Cutting octalene into fragments: lower bounds in the Hubbard model

The molecule is C₁₄H₁₂, with the SMILES C1=CC=CC2=C(C=C1)C=CC=CC=C2. Its 14 carbons, numbered in that order, have one π orbital each, and the 15 bonds are 1–2–…–8, 9–10–11–12–13–14, 1–8, 5–14 and 6–9. The Hamiltonian is H = −t Σ hᵢⱼ + U Σ nᵢ↑nᵢ↓, where hᵢⱼ = Σσ (c†ᵢσ cⱼσ + h.c.) hops along a bond. Here t = 1 and U = 8, so energies are in units of t.

We bound E₀, the lowest energy of this finite lattice model with 14 π electrons, using interacting pieces of at most six atoms.

Bounds are rounded outwards (lower ones down, upper ones up, after a tiny safety margin that can shift even round values). Gaps and percentages come from the printed numbers.

From above, the best determinant found, which breaks spin symmetry with |n↑ − n↓| up to 0.94, gives −3.680 and a matrix-product state of bond dimension 200 gives E₀ ≤ −4.833, with a hopping energy of −9.14. For a lower bound, put xᵢ = nᵢ − 1 and qᵢ = xᵢ²/2. Since Σxᵢ = 0, the on-site terms equal 8Σqᵢ. If H is cut into pieces, E₀ is at least the sum of their lowest eigenvalues, each taken over all electron numbers N and spins S (Anderson's bound).

Start with the stars (an atom and its neighbours). Each term is shared equally among those of the 14 pieces that contain it. Like pieces share a row.

piece | how many | N, S | energy ≥
−(1/2)(h₁₂ + h₂₃) + (8/3)(q₁ + q₂ + q₃) | 8 | 3, 1/2 | −0.499
−(1/2)(h₃₄ + h₄₅) + (8/3)(q₃ + q₄) + 2q₅ | 4 | 3, 1/2 | −0.529
−(1/2)(h₄₅ + h₅₆ + h₅,₁₄) + (8/3)(q₄ + q₁₄) + 2(q₅ + q₆) | 2 | 4, 1 | −0.755

So E₀ ≥ −8×0.499 − 4×0.529 − 2×0.755 = −7.618. The pieces' ground states disagree: ⟨h₄₅⟩ is 0.80 in {4, 5, 6, 14} but 1.03 in {3, 4, 5} (the symmetry-averaged trial state has 0.56), and ⟨q₅⟩ is 0.050 in {3, 4, 5} but 0.109 in {4, 5, 6, 14} (the trial state has 0.048). Moving a little of a term to the piece where it contributes the higher energy raises the sum.

The next table tunes the shares, then adds a free-electron piece that spans the whole graph (its minimum is −Σ|one-electron levels|), and then lets overlapping pieces trade terms Sᵢ·Sⱼ, xᵢxⱼ and longer hops that cancel in the sum.

pieces | how many | atoms in each | equal | tuned | free piece | trades | gap/hopping energy | seconds
bonds | 15 | 2 | −13.11 | −13.04 | −12.17 | −12.17 | 80% | 0.2
stars | 14 | 3–4 | −7.62 | −6.13 | −6.13 | −6.11 | 14% | 0.5
connected triples | 18 | 3 | −8.01 | −6.64 | −6.64 | −6.63 | 20% | 0.4
connected sets of four | 24 | 4 | −7.74 | −5.70 | −5.70 | −5.60 | 8.4% | 2.6
bonds with all their neighbours | 15 | 4–6 | −7.24 | −5.57 | −5.57 | −5.50 | 7.3% | 7.4

For the bonds with all their neighbours, the three steps remove 69%, 0% and 3% of the equal shares' gap.

Here is a whole certificate on the bonds with all their neighbours, with the shares from the column “tuned” rounded. Copies are images under the symmetries of H. A piece's slack is its mean in the symmetry-averaged trial state less its bound.

piece | copies | N, S | energy ≥ | slack
−0.25h₁₂ − 0.55h₂₃ − 0.35h₃₄ − 0.1q₁ + 3.8q₂ + 4.45q₃ + 0.55q₄ | 4 | 4, 0 | −0.459 | 0.056
−0.5h₁₂ − 0.25(h₁₈ + h₂₃) + 4(q₁ + q₂) + 0.15(q₃ + q₈) | 2 | 4, 0 | −0.364 | 0.044
−0.2h₁₈ − 0.15h₆₇ − 0.35h₇₈ + 0.3q₁ − 0.05q₆ + 2.55q₇ + 3.05q₈ | 4 | 4, 0 | −0.253 | 0.031
−0.3(h₃₄ + h₅,₁₄) − 0.55h₄₅ − 0.25h₅₆ + 0.35q₃ + 4.35q₄ + 4.05q₅ − 0.05q₆ + 0.55q₁₄ | 4 | 5, 1/2 | −0.507 | 0.081
0.1(q₅ + q₆) | 1 | 2, 0 or 2, 1 | −0.001 | 0.011

So E₀ ≥ −4×0.459 − 2×0.364 − 4×0.253 − 4×0.507 − 0.001 = −5.605. The slacks of all copies add up to 0.771, which is this certificate's gap up to rounding, and 42% of that lies in the piece on {3, 4, 5, 6, 14} and its images. The best entry in the table of all the cuts gives −5.50 ≤ E₀ ≤ −4.833.